Slowest relaxation of a stirred mixture of 3 species

N particles react by
2A ⇌ 2B, k = 2 forward, 2 back
A + C ⇌ 2B, k = 1 forward, 1 back
A + C ⇌ 2C, k = 2 forward, 2 back
B + C ⇌ 2C, k = 3 forward, 3 back
at rates k·nn′/N, or k·n(n − 1)/N for like reactants. Bound the master equation's least nonzero decay rate Δ, over all compositions, as N → ∞.

All bounds are rounded outwards (lower ones down, upper ones up). The percentage width comes from the printed bounds.

Write dp/dt = −Hp/N. Detailed balance holds at A:B:C = 1:1:1, so H is similar to a sum of positive terms hᵢⱼ, one for each pair of particles. Two particles: H = [[4,0,−4,0,0], [0,3,−2,0,−4], [−4,−1,6,0,0], [0,0,0,3,−6], [0,−2,0,−3,10]] on AA,AC,BB,BC,CC; and H = 0 on any other pair. So a pair term has norm at most 12.714.

Upper bounds. The fractions obey a′ = −4a² − 3ac + 5b² + 2c², b′ = 4a² + 2ac − 6b² − 3bc + 3c², c′ = ac + b² + 3bc − 5c². Near an equilibrium, linear observables are eigenfunctions up to an error of order 1/√N, so each nonzero eigenvalue x of the linearized dynamics is at least Δ. Its matrix is minus the Jacobian. For example, by composition A:B:C,
1:1:1 has [[11,−10,−1], [−10,15,−5], [−1,−5,6]]/3, x(3x² − 32x + 65) = 0, so Δ ≤ (16 − √61)/3 ≤ 2.730.

Lower bounds. H² sums products of pair terms that coincide (≥ 0), share one particle (T) or are disjoint (R ≥ 0). If T + tR ≥ κH for n particles and some fixed t, averaging over the n-subsets of N particles gives T + tR(n − 3)/(N − 3) ≥ κH(N − 2)/(n − 2). For large N the left side is at most H², so Δ ≥ κ/(n − 2). For n = 3, κ is the least generalized eigenvalue away from the zero mode. On the class of connected states on which H acts:
AAA,AAB,AAC,ABB,ABC,ACC,BBB,BBC,BCC,CCC: H = [[12,0,0,−4,0,0,0,0,0,0], [0,4,0,0,0,0,−12,0,0,0], [0,0,10,−2,0,−4,0,−4,0,0], [−12,0,−2,6,0,0,0,0,0,0], [0,0,0,0,6,−6,−6,0,−4,0], [0,0,−4,0,−3,16,0,−2,0,−12], [0,−4,0,0,−1,0,18,0,0,0], [0,0,−4,0,0,−2,0,12,−6,0], [0,0,0,0,−2,0,0,−6,16,−18], [0,0,0,0,0,−4,0,0,−6,30]], T = [[96,0,0,−32,0,0,0,0,0,0], [0,32,0,0,8,0,−144,0,0,0], [0,0,66,−14,0,−52,0,−40,24,48], [−96,0,−14,34,0,4,0,8,0,0], [0,16,0,0,22,−54,−90,12,−36,144], [0,0,−52,4,−27,178,18,−22,72,−396], [0,−48,0,0,−15,6,216,0,0,0], [0,0,−40,8,6,−22,0,92,−90,120], [0,0,24,0,−18,72,0,−90,228,−594], [0,0,16,0,24,−132,0,40,−198,678]], (κ − 8)(25κ⁸ − 1395κ⁷ + 27297κ⁶ − 233452κ⁵ + 805249κ⁴ − 268203κ³ − 3005691κ² + 1802538κ + 1928304) = 0, κ = −1.545
That proves nothing.

Lower bounds on Δ as n grows. Knabe's version uses only the n-particle gap ε and the pair term's norm, and the other columns are κ/(n − 2):
n | largest matrix | gap ε of H ≥ | Knabe (ε − 12.714)/(n − 2) | t = 0 | t = 1 | t = 100 | seconds
3 | 10 | 1.012 | none | fails (≈ −1.5) | fails (≈ −1.5) | fails (≈ −1.5) | 0.01
4 | 15 | 2.102 | none | fails (≈ −0.39) | fails (≈ −0.060) | 0.927 | 0.01
5 | 21 | 3.547 | none | 0.0498 | 0.355 | 2.58 | 0.02
7 | 36 | 7.533 | none | 0.304 | 0.797 | 2.670 | 0.03
10 | 66 | 15.23 | 0.3145 | 0.445 | 1.21 | 2.700 | 0.04
15 | 136 | 29.31 | 1.27 | 0.537 | 1.67 | 2.714 | 0.08
25 | 351 | 58.04 | 1.97 | 0.605 | 2.11 | 2.7219 | 0.7

So 2.7219 ≤ Δ ≤ 2.730, a width of 0.30% of the upper bound. A worst state (uncertified) at n = 25, t = 100 has mean composition 33:32:35%, against 33:33:33% (100% in all before rounding) for the best equilibrium above.